A moment hierarchy for spins 5/2 on a 14-site fragment of the body-centred cubic lattice

All 14 sites have spin s = 5/2. H = Σ J Sᵢ·Sⱼ over 25 bonds:
J = 1 on 1–4, 1–5, 2–4, 2–6, 3–4, 3–5, 3–6, 3–7, 4–8, 4–9, 4–10, 4–11, 5–9, 5–11, 6–10, 6–11, 7–11, 8–12, 9–12, 9–13, 10–12, 10–14, 11–12, 11–13, 11–14
It has 7.8×10¹⁰ states and 12 site symmetries. Enclose its ground-state energy E₀.

Bounds, including those in the coupled state's steps, are rounded outwards (lower ones down, upper ones up). Gaps and percentages come from the printed bounds.

Luttinger–Tisza. As a matrix, J + diag(μ) ⪰ 0 for μ = 2 on {1,2,7,8,13,14}, 4 on {3,5,6,9,10,12} and 7 on {4,11}. Then H + ½Σ μSᵢ² is a sum of squares, and E₀ ≥ −½Σ μ s(s+1) = −½(6×2×8.75 + 6×4×8.75 + 2×7×8.75) ≥ −218.75. With s² instead, unentangled states have ⟨H⟩ ≥ −156.25.

Or split H into solvable pieces and their symmetry images, and add up the minima. S(A) sums the spins on the sites A:
  0.5 S₄·S(1,2,3,8,9,10,11) ≥ −0.5×(5/2)×(35/2 + 1) = −23.125; likewise S₁₁·S(4,5,6,7,12,13,14)
  0.5 S₃·S(4,5,6,7) ≥ −0.5×(5/2)×(10 + 1) = −13.75 [6 images]
  0.5 S₁·S(4,5) ≥ −0.5×(5/2)×(5 + 1) = −7.5; likewise S₂·S(4,6), S₇·S(3,11), S₈·S(4,12), S₁₃·S(9,11) and S₁₄·S(10,11)
Pairs in several pieces get their full J: 2×0.5 = 1 on 1–4, 1–5, 3–4, 3–5, 4–11 (and pairs equivalent by symmetry). So E₀ ≥ −2×23.125 − 6×13.75 − 6×7.5 = −173.75. Luttinger–Tisza's optimum would make 0.5 S₄·S(1,2,3,8,9,10,11) ≈ −30.6, below its minimum.

From above, couple spins of sizes a and b to c (a ⊗ b → c), step by step. In a coupled state Sᵢ acts as gᵢS(A) (projection theorem), with g = 1 at first. Joining A to B adds the energy K times the product S(A)·S(B), where K = Σ J gᵢgⱼ over the bonds between them:
  Align S(1,2,3,8,10,11) to 15: g = 1/6.
  Align S(4,5,7,12,13,14) to 15: g = 1/6.
  S(4,5,7,12,13,14) with S₉, 15 ⊗ 5/2 → 25/2: product (168.75 − 240 − 8.75)/2 = −40, K = 4×1×(1/6) = 2/3, energy −80/3; g scales by (240 − 40)/168.75 = 32/27 and −5/27.
  S(4,5,7,9,12,13,14) with S₆, 25/2 ⊗ 5/2 → 15: product (240 − 168.75 − 8.75)/2 = 31.25, K = 0, energy 0; g scales by (168.75 + 31.25)/240 = 5/6 and 1/6.
  S(1,2,3,8,10,11) with S(4,5,6,7,9,12,13,14), 15 ⊗ 15 → 0: product (0 − 240 − 240)/2 = −240, K = 17×1×(40/243)×(1/6) + 4×1×(1/6)×(1/6) = 421/729, energy < −138.60.
So E₀ ≤ −80/3 − 138.60 < −165.26, with S = 0.

Matrix-product states of spin 0 keeping 10, 30, 100 and 300 multiplets (19 s) certify E₀ ≤ −167.44, −167.88, −167.8976 and −167.8975. From below, minimize ⟨H⟩ over moments that obey ⟨O†O⟩ ≥ 0 for O in a growing span of operators, and two commutator conditions that any ground state meets. Quadratics are Sᵢ·Sⱼ, Sᵢ×Sⱼ and the symmetric traceless tensors SᵢᵃSⱼᵇ (also with i = j). Gaps are relative to the best trial energy, −167.8976:
  the identity and the 14 spins, which is Luttinger–Tisza with the best μ (15 moments, <0.1 s): E₀ ≥ −218.75, gap 30%
  + quadratics on the 25 bonds (141 moments, 0.1 s): E₀ ≥ −169.16, gap 0.75%
  + quadratics on 67 pairs within distance 2 (413 moments, 0.5 s): E₀ ≥ −167.995, gap 0.058%
  + quadratics on all 91 pairs (444 moments, 0.9 s): E₀ ≥ −167.980, gap 0.049%
  + ⟨[H, Sᵢ·Sⱼ×Sₖ]⟩ = 0 (444 moments, 0.7 s): E₀ ≥ −167.967, gap 0.041%
  + ⟨[O†, [H, O]]⟩ ≥ 0 (444 moments, 3 s): E₀ ≥ −167.954, gap 0.034%
  + Sᵢ(Sⱼ·Sₖ) and Sᵢ·Sⱼ×Sₖ on connected sites (2935 moments, 18 s): E₀ ≥ −167.8988, gap <0.001%
So −11.99278 ≤ E₀/14 ≤ −11.99268. Entanglement gains at least −156.25 + 167.8976 = 11.6476, and the enclosure's width, 0.0012, is 0.010% of that.

The quadratics gain 50.77 in reaching −167.980. That bound falls to −171.65 (7% of the gain lost) without Sᵢ·Sⱼ, falls to −202.23 (67% of the gain lost) without Sᵢ×Sⱼ and barely changes without the tensors.

Uncertified mean ⟨Sᵢ·Sⱼ⟩ in the last relaxation (trial state in brackets), for 55 of the 91 pairs:
  distance 1: −6.66 (−6.66) on 6 pairs like 1–4, −7.12 (−7.12) on 6 pairs like 1–5, −6.45 (−6.46) on 6 pairs like 3–4, −6.68 (−6.68) on 6 pairs like 3–5, −6.38 (−6.38) on 4–11
  distance 2: 6.08 (6.08) on 6 pairs like 1–2, 6.15 (6.15) on 12 pairs like 1–3
  distance 3: −6.14 (−6.14) on 12 pairs like 1–6
The pieces' gap of 3.5% arises as the trial state's unrounded correlations give 0.5 S₄·S(1,2,3,8,9,10,11) ≈ −22.86 against −23.125, 0.5 S₃·S(4,5,6,7) ≈ −13.47 against −13.75 and 0.5 S₁·S(4,5) ≈ −6.89 against −7.5.

With ⟨H⟩ at most the trial energy, quadratics and commutators certify that in any ground state ⟨Sᵢ·Sⱼ⟩ on 4–11 is in [−6.42, −6.34], below the unentangled limit −6.25. Likewise S(S+1) ≤ 0.5, so the total spin is 0. As no loop is frustrated, Lieb–Mattis agrees.